Resonant atoms and molecules on the honeycomb lattice at filling 2

Each site of the infinite honeycomb lattice holds any number of atoms a and molecules b, with n = n_a + 2n_b. A site has 3 neighbours.
H = −Σ_⟨ij⟩ K_ij + Σ u_i, with K_ij = a_i†a_j + ½b_i†b_j + h.c. and u = 6n(n − 1) + 6n_b − 3(b†a² + h.c.).
Bound e, the lowest energy per site at mean density ⟨n⟩ = 2.

Bounds and percentage ranges are rounded outwards (lower ends down, upper ends up), and the tail's coefficients down. Gaps and other percentages come from the printed numbers.

Anderson's bound writes H as a sum of overlapping cluster Hamiltonians h, each at least its lowest level. A chemical potential handles the density: replacing u by v = u − 11n shifts e by −22. Each h conserves N = Σ n, so small N can be diagonalized (levels at or near the minimum are rounded down, to certified floors). For the tail of large N, h is bounded by a sum of one-site floors, since ±K_ij ≤ n_i + n_j, and b†a² + h.c. ≤ 4n_b + ¼n_a(n_a − 1) gives u ≥ −(33/4)n + (21/4)n².
A bond has h = −K₁₂ + (1/3)(v₁ + v₂). For N = 0…6 the lowest levels are 0, −4.667, −8.21, −9.759, −9.7855, −7.788, −4.055. For whole n the floor is 1.75n² − (89/12)n ≥ 5n − 65/3 on each end, so h ≥ 5N − 130/3, which is at least −8.3334 from N = 7 on. So e ≥ 22 + 3/2 × (−9.7855) ≥ 7.321.

For the star of bonds around a site, let h be 0.62u − 8.75n at the centre, plus the mean of 0.38u − 4.36n − 1.5K over its 3 neighbours. For N = 0…10 the lowest levels are 0, −8.851, −12.116, −14.096, −15.753, −17.073, −17.812, −18.177, −18.166, −17.619, −16.645, and none is below −15.265 from there to N = 15. For whole n the floor is 3.255n² − 15.365n ≥ 3n − 25.8 on the centre and 0.665n² − 2.9984n ≥ 3n − 13.367 on each of 3 tips, so h ≥ 3N − 65.901, which is at least −17.901 from N = 16 on. The stars add up to H with u replaced by u − 13.11n, so e ≥ 26.22 − 18.177 ≥ 8.043.

Trial states bound e from above. The best Gutzwiller product of one-site states that was found has probabilities P(0), P(1), … ≈ 0.003, 0.163, 0.670, 0.157, 0.007, <0.001, … with |⟨a⟩| = 1.04 and |⟨b⟩| = 0.12. From its unrounded amplitudes, on-site energy 11.989 and hopping −3.279 give e ≤ 8.710. Products of clusters of 2 sites, holding 1/3 of the bonds, give 8.636. Those of 3 sites, holding 4/9 of the bonds, give 8.608.

In the table, a cluster's bonds first have equal weights within a class, each with its share of its ends. Then each u, n and bond gets its own weight. The chemical potential is optimized for every entry. Sectors up to the listed N are certified one by one, on symmetric states, which hold the lowest level by Perron–Frobenius. Gaps from the reweighted bounds to 8.608 are relative to T = 3.31, the size of the hopping energy in the cluster product.
clusters | sites | N ≤ | states in the largest sector | e ≥ (equal) | e ≥ (reweighted) | gap | seconds
bonds | 2 | 18 | 195 | 7.321 | 7.321 | 39% | 0.1
pairs of adjacent bonds | 3 | 11 | 458 | 7.776 | 7.813 | 24% | 0.3
stars | 4 | 18 | 9936 | 8.019 | 8.054 | 17% | 3

Once averaged over the lattice's symmetries, a state has the same ⟨n⟩, ⟨u⟩ and ⟨K⟩ throughout each class, and reweighting exploits that. The optimum of the equally weighted stars has these uncertified averages:
part | averages | its best share of the class's u or K
α: 1 site of degree 3 | ⟨n⟩ = 2.00, ⟨u⟩ = 11.86 | 0.62
β: 3 sites of degree 1 | ⟨n⟩ = 2.00, ⟨u⟩ = 11.33 | 0.38
3 bonds α–β | ⟨K⟩ = 2.38 | 1.00
After reweighting, ⟨u⟩ = 11.66 on sites and ⟨K⟩ = 2.40 on bonds. Leaving the weights of n or of u unoptimized gives 8.031 or 8.019. With all weights free, also making equivalent sites agree on every P(n) up to n = 5 gives 8.062. At the reweighted optimum (8.054) the 4-site cluster has N = 8, and P(n) ≈ 0.003, 0.141, 0.714, 0.138, 0.004, <0.001, … on a site of degree 3, against 0.003, 0.158, 0.680, 0.153, 0.006, <0.001, … in the cluster product. Thus 8.062 ≤ e ≤ 8.608, and the Gutzwiller bound is too high by 3.0% to 20% of T.

With the hopping scaled by s, using reweighted pairs of adjacent bonds:
s | e ≥ | Gutzwiller e ≤
1/4 | 9.693 | 9.804
1/2 | 9.320 | 9.802
3/4 | 8.674 | 9.429
5/4 | 6.809 | 7.820
3/2 | 5.708 | 6.824
2 | 3.326 (limited by the tail) | 4.627
As e is concave in s, the true hopping energy at s = 1 is at least (3.326 − 8.608)/1 = −5.282 and at most (8.608 − 9.693)/0.75 < −1.446.